Temple's bound with a proved gap for a 16-site piece of the square lattice in the Hubbard model

The sites, with one orbital each, lie on a square grid:

 1   2   3
 4       5   6   7   8
 9  10  11  12  13  14
        15  16

The 20 nearest-neighbour bonds are 1–2–3, 5–6–7–8, 9–10–11–12–13–14, 15–16, 1–4, 3–5, 4–9, 5–11, 6–12, 7–13, 8–14, 11–15 and 12–16. The Hamiltonian is H = −t Σ hᵢⱼ + Σ εᵢnᵢ + U Σ nᵢ↑nᵢ↓, where hᵢⱼ = Σσ (c†ᵢσ cⱼσ + h.c.) hops along a bond. Here t = 1 and U = 4, so energies are in units of t. The site energy εᵢ is −1 on site 2, and 0 elsewhere.

With five electrons and total spin 3/2, this finite lattice model has 24,752 multiplets, with energies E₀ ≤ E₁ ≤ …. We bound E₀ from both sides, using only products of the Hamiltonian with vectors.

Bounds are rounded outwards: lower ones (including Temple's ρ) down, and upper ones (the mean energies) up. Differences and percentages come from the printed numbers.

Temple's inequality says that a state with mean energy m and variance σ² gives E₀ ≥ m − σ²/(ρ − m), provided that m < ρ ≤ E₁. It follows from ⟨(H − E₀)(H − ρ)⟩ ≥ 0. A Ritz value for E₁ is an upper bound, so it can't serve as ρ. But the repulsion is positive, so no level Eⱼ falls as U grows, and at U = 0 all are known. The one-electron levels are −2.8883, −2.2153, −1.9685, −1.5527, −1.1920, −0.8473, −0.3991, −0.1510, 0, 0.3671, 0.7919, 1.0213, 1.4420, 1.6629, 2.0484 and 2.8806. Listing their occupations from the lowest up, the free quartets begin:

level | occupations | energy
E₀ | 2111 | −11.5131
E₁ | 21101 | −11.1524
E₂ | 1211 | −10.8401
E₃ | 211001 | −10.8077
E₄ | 21011 | −10.7366
E₅ | 1121 | −10.5933

The free E₁ gives ρ = −11.153, but at U = 4 the best trial state has m = −10.9587097, which is above it. So start from E₄ ≥ −10.737 and raise U in steps, with the start and the steps planned from the numerical low spectrum up to the final U. Eⱼ ≥ x means that at most j levels lie below x, so finding i of them in a window under x leaves at most j − i below the window, there and at all larger U. Residuals verify each value to 10⁻⁴ (0.6 s in all, without the planning).

U | known | eigenvalues found below that | conclusion
0.2 | E₄ ≥ −10.737 | −10.7529, −10.7711 | E₂ ≥ −10.772
1.7 | E₂ ≥ −10.772 | −10.7780 | E₁ ≥ −10.779

So ρ = −10.779 is valid at U = 4, whereas such a chain from E₂ or E₃ is estimated to end near −10.85 or −10.83. The trial states are Lanczos vectors grown from the free ground quartet, which has Σ⟨nᵢ↑nᵢ↓⟩ = 0.0006 + 0.0058 + 0.0053 + 0.0005 + 0.0218 + 0.0236 + 0.0222 + 0.0049 + 0.0017 + 0.0062 + 0.0498 + 0.0481 + 0.0244 + 0.0051 + 0.0067 + 0.0055 = 0.2322, and so m ≈ −11.5131 + 4×0.2322. The tridiagonal matrix begins with −10.59, −1.90, −3.98, −3.78, −3.30 on its diagonal and 1.69, 2.66, 3.09, 3.43 beside it. Lehmann's bound is Temple's for the vector of the same Krylov space that makes it highest. Widths are shares of the 0.375 that m gains in all.

Lanczos steps | m ≥ E₀ | σ² | ρ − m | Temple | width | Lehmann | width
0 | −10.584 | 2.85 | −0.195 | no bound | – | no bound | –
1 | −10.9015 | 0.242 | 0.1225 | −12.88 | 528% | −12.75 | 493%
2 | −10.940 | 0.0592 | 0.161 | −11.31 | 99% | −11.24 | 80%
3 | −10.9508 | 0.0217 | 0.1718 | −11.08 | 34% | −11.037 | 23%
4 | −10.9547 | 0.00973 | 0.1757 | −11.011 | 15% | −10.988 | 8.9%
6 | −10.9574 | 0.00284 | 0.1784 | −10.974 | 4.4% | −10.9650 | 2.0%
8 | −10.9583 | 0.00110 | 0.1793 | −10.9645 | 1.7% | −10.9608 | 0.67%
10 | −10.95857 | 0.000367 | 0.17957 | −10.9607 | 0.57% | −10.95938 | 0.22%
12 | −10.95866 | 0.000128 | 0.17966 | −10.95938 | 0.19% | −10.95893 | 0.072%
15 | −10.958700 | 0.000033 | 0.179700 | −10.95889 | 0.051% | −10.958762 | 0.017%
20 | −10.9587097 | 0.00000133 | 0.1797097 | −10.958718 | 0.0022% | −10.958714 | 0.0011%

Taking E₀ ≈ −10.9587097, after three steps the upper bound is off by 0.0079 and Temple's by 0.12. The inequality allows the admixed states to sit at ρ, 0.180 above E₀, while their typical excitation energy σ²/(m − E₀) is 0.0217/0.0079 ≈ 2.7. The numerical E₁ ≈ −10.487 in place of ρ would narrow Temple's last bracket by a factor of 2.62. Temple's last bound is −10.958718, and Lehmann's best gives −10.958714 ≤ E₀ ≤ −10.9587097. This quartet is nondegenerate, with the next at least 0.1797097 higher.